Casimir bounds for Cr₁₄ as a rhombic dodecahedron

All 14 sites are Cr³⁺ (s = 3/2). H = Σ J Sᵢ·Sⱼ over 24 bonds (model values, cm⁻¹):
J = 6 on the path 1–2–…–13, 1–4, 1–6, 2–7, 2–13, 3–12, 4–11, 5–10, 6–9, 8–13, 8–14, 10–14, 12–14
Bound E₀, the lowest of its 2.7×10⁸ energies, by splitting H into solvable pieces.

Bounds are rounded outwards (lower ones down, upper ones up). Gaps, the slack and its shares come from the printed numbers.

If H is a sum of pieces, E₀ is at least the sum of their lowest eigenvalues. S(A) sums the spins on the sites A, so S(A)² = Σ s(s+1) + 2Σ Sᵢ·Sⱼ. Two such spins of sizes a and b, coupled to c (written a ⊗ b → c), have S(A)·S(B) = [c(c+1) − a(a+1) − b(b+1)]/2. Images are under the 48 symmetries generated by (3 7)(4 6)(8 12)(9 11), (2 4)(5 7)(8 10)(11 13) and (1 3 13 7)(4 12 8 6)(5 11 14 9).

Minimizing each bond, E₀ ≥ −24×6×(3/2)×(3/2 + 1) = −540. That would need S₂·S(1,3,7,13) = −4×3.75 = −15, below its minimum −10.5.

A star is a site with some of its neighbours. A linear program shares the couplings among stars:
  6 S₂·S(1,3,7,13) ≥ −6×(3/2)×(6 + 1) = −63 [6 images]
So E₀ ≥ −6×63 = −378. Bicliques such as S(1,3)·S(2,4) gain nothing.

Any state's mean energy bounds E₀ from above. A collinear state with 2, 4, 6, 8, 10, 12 down satisfies every bond and gives −24×13.5 = −324. In a coupled state Sᵢ acts as gᵢS(A) (projection theorem), with g = 1 at first. Joining A to B adds the energy K times the product S(A)·S(B), where K = Σ J gᵢgⱼ over the bonds between them:
  Align S(1,3,5,11) to 6: g = 1/4.
  Align S(2,6,10,12) to 6: g = 1/4.
  Align S(7,9,13,14) to 6: g = 1/4.
  S(1,3,5,11) with S₄, 6 ⊗ 3/2 → 9/2: product (24.75 − 42 − 3.75)/2 = −10.5, K = 4×6×(1/4) = 6, energy −63; g scales by (42 − 10.5)/24.75 = 14/11 and −3/11.
  S(7,9,13,14) with S₈, 6 ⊗ 3/2 → 9/2: product (24.75 − 42 − 3.75)/2 = −10.5, K = 4×6×(1/4) = 6, energy −63; g scales by (42 − 10.5)/24.75 = 14/11 and −3/11.
  S(1,3,4,5,11) with S(7,8,9,13,14), 9/2 ⊗ 9/2 → 9: product (90 − 24.75 − 24.75)/2 = 20.25, K = 0, energy 0; g scales by 1/2 and 1/2.
  S(1,3,4,5,7,8,9,11,13,14) with S(2,6,10,12), 9 ⊗ 6 → 3: product (12 − 90 − 42)/2 = −60, K = 16×6×(7/44)×(1/4) = 42/11, energy −2520/11.
So E₀ ≤ −2×63 − 2520/11 = −3906/11, with S = 3.

method | certified E₀ | relative gap to −368.66
24 bonds | ≥ −540.00 | 46%
+ 98 stars | ≥ −378.00 | 2.5%
+ 12 bicliques | ≥ −378.00 | 2.5%
+ mixtures of S(A)², S(B)², S(A)·S(B) on pairs, ≤ 6 connected sites, stars or bicliques (<0.1 s) | ≥ −378.00 | 2.5%
SDP, ⟨O†O⟩ ≥ 0 for O linear in the spins (7 moments, <0.1 s) | ≥ −540.01 | 46%
SDP, O quadratic (145 moments, 0.4 s) | ≥ −369.50 | 0.23%
collinear | ≤ −324.00 | 12%
coupled | ≤ −355.09 | 3.7%
matrix-product state (80 multiplets kept, S = 3, 5 s) | ≤ −368.66 | 0

Uncertified ⟨Sᵢ·Sⱼ⟩, averaged over images, in the matrix-product state (coupled state in brackets): −2.56 (−2.47) on 1–2. The last split's slack, −368.66 + 378 = 9.34, divides among its pieces by how far their means in that state (from unrounded correlations) exceed their minima:
piece | mean | minimum | share with images
6 S₂·S(1,3,7,13) | −61.445 | −63 | 100%